A characteristic polynomial for the quantum dimer model on a graph of eight sites and 14 bonds

The bonds ⟨ij⟩ are 1–2, 1–3, 1–4, 2–4, 2–5, 2–6, 3–6, 3–7, 3–8, 4–5, 4–7, 5–8, 6–8, 7–8. The states are the coverings of all sites by disjoint bonds. Each way of re-pairing two dimers has amplitude −t, and adds v to the energy of the covering that allows it. Enclose the lowest eigenvalue E₀ for
  (a) t = 2; v = −3
  (b) t = 3; v = 5
  (c) t = 1; v = 0
  (d) t = 1; v = 3

(a) No off-diagonal element is positive, so by Perron–Frobenius some ground state is nonnegative and has every symmetry. Up to the site permutations (1 6 5 7)(2 8 4 3) and (1 5)(3 8), the amplitudes (with their weights) are ψ₁ on [1–2 3–6 4–5 7–8] (2), ψ₂ on [1–2 3–6 4–7 5–8] (4), ψ₃ on [1–2 3–7 4–5 6–8] (2), ψ₄ on [1–3 2–6 4–7 5–8] (1). The weight w counts the configurations that share an amplitude. H is symmetric for the squared norm Σ wψ², and ⟨H⟩ = Σ wψ(Hψ)/Σ wψ². On the amplitudes, H acts as
  (Hψ)₁ = −12ψ₁ − 4ψ₂ − 4ψ₃
  (Hψ)₂ = −2ψ₁ − 6ψ₂ − 2ψ₄
  (Hψ)₃ = −4ψ₁ − 6ψ₃
  (Hψ)₄ = −8ψ₂ − 12ψ₄
The sums of the principal minors, size by size, are −12 − 6 − 6 − 12 = −36; 64 + 56 + 144 + 36 + 56 + 72 = 428; −288 − 576 − 672 − 336 = −1872; 2560. So q(x) = det(x − H) = x⁴ + 36x³ + 428x² + 1872x + 2560 = (x² + 18x + 40)(x² + 18x + 64). The factor x² + 18x + 40 first vanishes at −9 − √41 ≈ −15.40 and x² + 18x + 64 first vanishes at −9 − √17 ≈ −13.12. The lowest root is E₀ = −9 − √41 ≈ −15.4031.

(b) Now
  (Hψ)₁ = 20ψ₁ − 6ψ₂ − 6ψ₃
  (Hψ)₂ = −3ψ₁ + 10ψ₂ − 3ψ₄
  (Hψ)₃ = −6ψ₁ + 10ψ₃
  (Hψ)₄ = −12ψ₂ + 20ψ₄
The minors add to 20 + 10 + 10 + 20 = 60; 182 + 164 + 400 + 100 + 164 + 200 = 1210; 1460 + 2920 + 3280 + 1640 = 9300; 23296. So q(x) = x⁴ − 60x³ + 1210x² − 9300x + 23296 = (x² − 30x + 128)(x² − 30x + 182). The factor x² − 30x + 128 first vanishes at 15 − √97 ≈ 5.15 and x² − 30x + 182 first vanishes at 15 − √43 ≈ 8.44. The lowest root is E₀ = 15 − √97 ≈ 5.1511.

(c) Now
  (Hψ)₁ = −2ψ₂ − 2ψ₃
  (Hψ)₂ = −ψ₁ − ψ₄
  (Hψ)₃ = −2ψ₁
  (Hψ)₄ = −4ψ₂
The minors add to 0; −2 − 4 − 4 = −10; 0; 16. So q(x) = x⁴ − 10x² + 16 = (x² − 8)(x² − 2). The factor x² − 8 first vanishes at −2√2 ≈ −2.83 and x² − 2 first vanishes at −√2 ≈ −1.41. The lowest root is E₀ = −2√2 ≈ −2.8284.

(d) Now
  (Hψ)₁ = 12ψ₁ − 2ψ₂ − 2ψ₃
  (Hψ)₂ = −ψ₁ + 6ψ₂ − ψ₄
  (Hψ)₃ = −2ψ₁ + 6ψ₃
  (Hψ)₄ = −4ψ₂ + 12ψ₄
The minors add to 12 + 6 + 6 + 12 = 36; 70 + 68 + 144 + 36 + 68 + 72 = 458; 396 + 792 + 816 + 408 = 2412; 4480. So q(x) = x⁴ − 36x³ + 458x² − 2412x + 4480 = (x² − 18x + 64)(x² − 18x + 70). The factor x² − 18x + 64 first vanishes at 9 − √17 ≈ 4.88 and x² − 18x + 70 first vanishes at 9 − √11 ≈ 5.68. The lowest root is E₀ = 9 − √17 ≈ 4.8769.